Lower bounds from smaller clusters, for charges (+2, +1, −1, −1, −1) of masses (1, 1, 1, 1, 1)

Five point charges move in continuous three-dimensional space, with H = Σ pᵢ²/2mᵢ + Σᵢ<ⱼ qᵢqⱼ/rᵢⱼ and ħ = 1. Particles 1 to 5 have charges +2, +1, −1, −1, −1 and masses 1, 1, 1, 1, 1. E is the bottom of the spectrum, at zero total momentum. No exclusion principle is imposed, as if identical particles were bosons or all had different internal states. Labels such as 13 name groups of particles. Bound E by splitting H.

Bounds are rounded outwards (lower ones down, upper ones up). Gaps, and percentages of them, come from the printed numbers.

If H is split into pieces, E is at least the sum of their ground energies. An attraction −g/r with kinetic energy νk²/2, where the momentum k is conjugate to the separation, has the ground energy −g²/(2ν). An isolated pair has ν = 1/mᵢ + 1/mⱼ:
attracting pairs | g | ν | energy alone
13, 14, 15 | 2 | 2 | −1
23, 24, 25 | 1 | 2 | −0.25

Drop the repulsions (12, 34, 35, 45) and divide each particle's kinetic energy equally among its attractions. Rounded down, the pairs get ν₁₃ = ν₁₄ = ν₁₅ = ν₂₃ = ν₂₄ = ν₂₅ = 5/6, so E ≥ −½[3 × 4/(5/6) + 3 × 1/(5/6)] = −9.0000. Better, particle 1 gives 1/3 to 13, 1/3 to 14 and 1/3 to 15; 2 gives 1/3 to 23, 1/3 to 24 and 1/3 to 25; 3 gives 0.78 to 13 and 0.22 to 23; 4 gives 0.78 to 14 and 0.22 to 24; 5 gives 0.78 to 15 and 0.22 to 25. Then ν₁₃ = ν₁₄ = ν₁₅ = 1.113; ν₂₃ = ν₂₄ = ν₂₅ = 0.5533, and E ≥ −½[3 × 4/1.113 + 3 × 1/0.5533] ≥ −8.1019.

At zero total momentum p₁ can be eliminated, and any combination Σcₙpₙ with cⱼ − cᵢ = 1 (and c₁ = 0) is conjugate to the separation of i and j. A semidefinite program picks
k₁₃ = 0.443p₂ + p₃ + 0.296p₄ + 0.296p₅, ν₁₃ = 1.566
k₁₄ = 0.443p₂ + 0.296p₃ + p₄ + 0.296p₅, ν₁₄ = 1.566
k₁₅ = 0.443p₂ + 0.296p₃ + 0.296p₄ + p₅, ν₁₅ = 1.566
k₂₃ = −0.616p₂ + 0.384p₃ − 0.102p₄ − 0.102p₅, ν₂₃ = 0.943
k₂₄ = −0.616p₂ − 0.102p₃ + 0.384p₄ − 0.102p₅, ν₂₄ = 0.943
k₂₅ = −0.616p₂ − 0.102p₃ − 0.102p₄ + 0.384p₅, ν₂₅ = 0.943
To three decimals, Σνk² is 1.995p₂² + 1.999p₃² + 1.999p₄² + 1.999p₅² + 2p₂·p₃ + 2p₂·p₄ + 2p₂·p₅ + 2p₃·p₄ + 2p₃·p₅ + 2p₄·p₅, and twice the kinetic energy is 2p₂² + 2p₃² + 2p₄² + 2p₅² + 2p₂·p₃ + 2p₂·p₄ + 2p₂·p₅ + 2p₃·p₄ + 2p₃·p₅ + 2p₄·p₅. Unrounded, the latter minus the former is positive semidefinite. So E ≥ −½[3 × 4/1.566 + 3 × 1/0.943] ≥ −5.4221.

A triple can also keep part of a repulsion. Each takes a positive part of the kinetic form, which fixes its three ν (rounded here, with their shares of the isolated values; the rest of each is spent in triples that lack that pair). Its energy is at least inf (hφ)/φ for its Hamiltonian h and any φ > 0 (Barta). Here log φ is a polynomial of 255 terms in compactified distances, and Bernstein expansions verify the infimum. With optimized shares:
134 (and likewise 135, 145): potential −0.75/r₁₃ − 0.75/r₁₄ + 0.85/r₃₄, with ν₁₃ = 0.6907 (35%), ν₁₄ = 0.6907 (35%), ν₃₄ = 0.1470 (7.4%). Its pair 13 alone would have −0.4072, and the triple is above −0.41267.
234 (and likewise 235, 245): potential −0.14/r₂₃ − 0.14/r₂₄ + 0.15/r₃₄, with ν₂₃ = 0.2171 (11%), ν₂₄ = 0.2171 (11%), ν₃₄ = 0.0056 (0.28%). Its pair 23 alone would have −0.04514, and the triple is above −0.04971.
123 (and likewise 124, 125): potential −0.5/r₁₃ − 0.72/r₂₃ + (2/3)/r₁₂, with ν₁₃ = 0.5424 (27%), ν₂₃ = 0.9919 (50%), ν₁₂ = 0.1062 (5.3%). Its pair 23 alone would have −0.2613, and the triple is above −0.26304.
So E ≥ −3 × 0.41267 − 3 × 0.04971 − 3 × 0.26304 ≥ −2.1763.

From above, 300 correlated Gaussians give E ≤ −1.8081, in ball arithmetic. Relative to that energy:
pieces | E ≥ | gap | seconds
pairs, equal shares | −9.0000 | 398% | –
pairs, tuned shares | −8.1019 | 348% | –
pairs, mixed momenta | −5.4221 | 200% | 0.02
triples | −2.1763 | 20% | 51
Thus −2.1763 ≤ E ≤ −1.8081, from the row for triples. Triples close 90% of the gap that pairs leave.

The rest is uncertified. The triples' own trial energies add up to −2.1582, so up to about 4.9% of their gap comes from bounding them, and the rest from the splitting. With the repulsions dropped, the best triples would give about −5.28. In the Gaussian state the repulsion is 0.672 (12) and 1.27 (34, 35, 45), or 54% of the pairs' gap of 3.6140. Each triple's mean in that state exceeds its bound. The last column is the loss, relative to |E|, of the best splitting without that triple and its copies.
triple | mean | excess, over all copies | loss without it
134 (×3) | −0.35942 | 0.15975 | 75%
234 (×3) | −0.01893 | 0.09234 | 6.6%
123 (×3) | −0.22438 | 0.11598 | 52%

The relaxations' optimal ⟨1/r⟩, beside the Gaussian state's:
pairs | coupling | pairs' optimum | triples' optimum | Gaussians
12 | +2 | dropped | 0.29 | 0.336
13, 14, 15 | −2 | 1.28 | 0.71 | 0.726
23, 24, 25 | −1 | 1.06 | 0.50 | 0.400
34, 35, 45 | +1 | dropped | 0.29 | 0.424